7 + 8 unequal charges on the sphere S² with the Coulomb repulsion 1/r

15 classical particles lie on the unit sphere in ℝ³: 7 of kind A with charge q = 1 and 8 of kind B with charge q = 10. A pair at chord distance r has the energy qq′ times 1/r. Enclose the lowest total energy E₀.

Bounds are rounded outwards (lower ones down, upper ones up). Unless stated otherwise, gaps come from the printed bounds, and shares of the gap are rounded so that they add up.

With t = x·y = 1 − r²/2, two unit charges have f(t) = 1/(2 − 2t)^(1/2). The zonal polynomials of S² are P₁ = t, P₂ = (3t² − 1)/2, P₃ = (5t³ − 3t)/2, P₄ = (35t⁴ − 30t² + 3)/8, … By the addition theorem, Σ_ij z_i z_j P_k(t_ij) ≥ 0 for any weights z.

First take z = q. Then any h = Σ c_k P_k ≤ f with c₁, c₂, … ≥ 0 gives E₀ ≥ [7569c₀ − 807h(1)]/2, as Σq = 87 and Σq² = 807. That is the Delsarte–Yudin problem for M = 2523/269 ≈ 9.379 equal particles. If their low multipoles vanished, a particle's partners would have Σ t^j = M⟨t^j⟩ − 1, with the uniform average ⟨t^j⟩, that is −1, 2.1264, −1, 0.8758, −1, … The best h of degree m touches f at the nodes t of their Gauss or Radau rule, with weights w, and proves 403.5 Σ w f. The table uses the unrounded t and w.
m | t (w) | f(t) | lower bound
1 | −0.119 (8.38) | 0.6683 | 2259
2 | −1 (1.98), 0.153 (6.4) | 0.5000, 0.7682 | 2383.2
3 | −0.680 (3.63), 0.308 (4.75) | 0.5456, 0.8500 | 2428.6
4 | −1 (0.29), −0.628 (3.47), 0.318 (4.62) | 0.5000, 0.5541, 0.8564 | 2430.5

A single h touches f at the same t for all pairs, whatever their charges. Instead give pairs of the kinds a and b their own h_ab = c_ab + Σ G_k[a, b] P_k ≤ f. If the matrices G_k are positive semidefinite, each multipole term T_k = ½ Σ_ij q_i q_j G_k[a_i, a_j] P_k(t_ij) is nonnegative, and E is a constant plus Σ_pairs qq′(f − h_ab) + Σ T_k. A certificate of degree 4, checked in interval arithmetic, is
h_AA = 0.82009 + 0.6882 P₁ + 0.5214 P₂ + 0.4447 P₃ + 0.2914 P₄
h_AB = 0.84511 + 0.5692 P₁ + 0.3384 P₂ + 0.1689 P₃ + 0.0545 P₄
h_BB = 0.81058 + 0.4708 P₁ + 0.2197 P₂ + 0.072 P₃ + 0.0102 P₄
The G_k pass an exact positivity test, with determinants 1.6×10⁻⁵, 3.7×10⁻⁵, 0.0035, 2.0×10⁻⁶. The constant is qq′c_ab for each pair, less ½q² Σ_k G_k[a, a] for each particle:
E₀ ≥ 21 × 0.82009 + 560 × 0.84511 + 2800 × 0.81058 − 3.5 × 1.9457 − 400 × 0.7727 = 2444.21754.

Semidefinite programs give the best certificates. The middle columns are the dual optimum's nearest shell with at least 0.05 partners, as t (partners), and are uncertified.
degree | A around A | A around B | B around B | lower bound | seconds
1 | 0.084 (6) | −0.022 (7) | −0.14 (7) | 2261 | 0.05
2 | 0.445 (5.82) | 0.299 (5.12) | 0.117 (5.41) | 2386.9 | 0.1
4 | 0.817 (3.78) | 0.567 (2.89) | 0.253 (4.18) | 2444.32 | 0.2
5 | 0.864 (2.18) | 0.586 (2.98) | 0.246 (4.2) | 2445.81 | 0.2
6 | 0.86 (2.26) | 0.6 (2.82) | 0.247 (4.2) | 2446.70 | 0.2
10 | 0.883 (0.17) | 0.643 (2.85) | 0.242 (4.08) | 2448.70 | 0.3
18 | 0.871 (0.18) | 0.643 (2.85) | 0.244 (4.03) | 2448.74 | 0.6

The best of 800 numerical descents (point group C2) has its nearest pairs in these ranges (up to four in a row).
pairs | t (partners) | energy of all such pairs
A around A | 0.88 (0.86), 0.26 (0.57), 0.12 (0.57), −0.05 to −0.1 (1.71) | 17.71
A around B | 0.69 to 0.63 (2.5), 0.44 (0.25), 0.2 to 0.17 (0.75), −0.27 to −0.3 (0.75) | 462.25
B around B | 0.31 to 0.26 (3.5), −0.06 (0.25), −0.13 to −0.14 (0.75), −0.61 to −0.66 (1) | 1970.20
So 2448.74 ≤ E₀ ≤ 2450.16. Relative to the correlation energy (the 930.8 saved over random positions), the gap is 2.1% with a single h of degree 4, and with matrices 20% at degree 1, 6.8% at 2, 0.63% at 4, 0.47% at 5, 0.37% at 6, 0.16% at 10 and 0.15% at 18.

From unrounded values, the last gap comes from T₈ (19%), T₇ (16%), f − h on BB pairs (14%), f − h on AB pairs (10%) and other terms, each no larger (41% in all). In the degree-18 certificate, the top eigenvectors of G₁, G₂, …, times the charges, weight a B 7.71, 5.9, 3.85, 1.82, 0.19, −1.04, −1.68, −1.66 times as much as an A, against the charge ratio 10.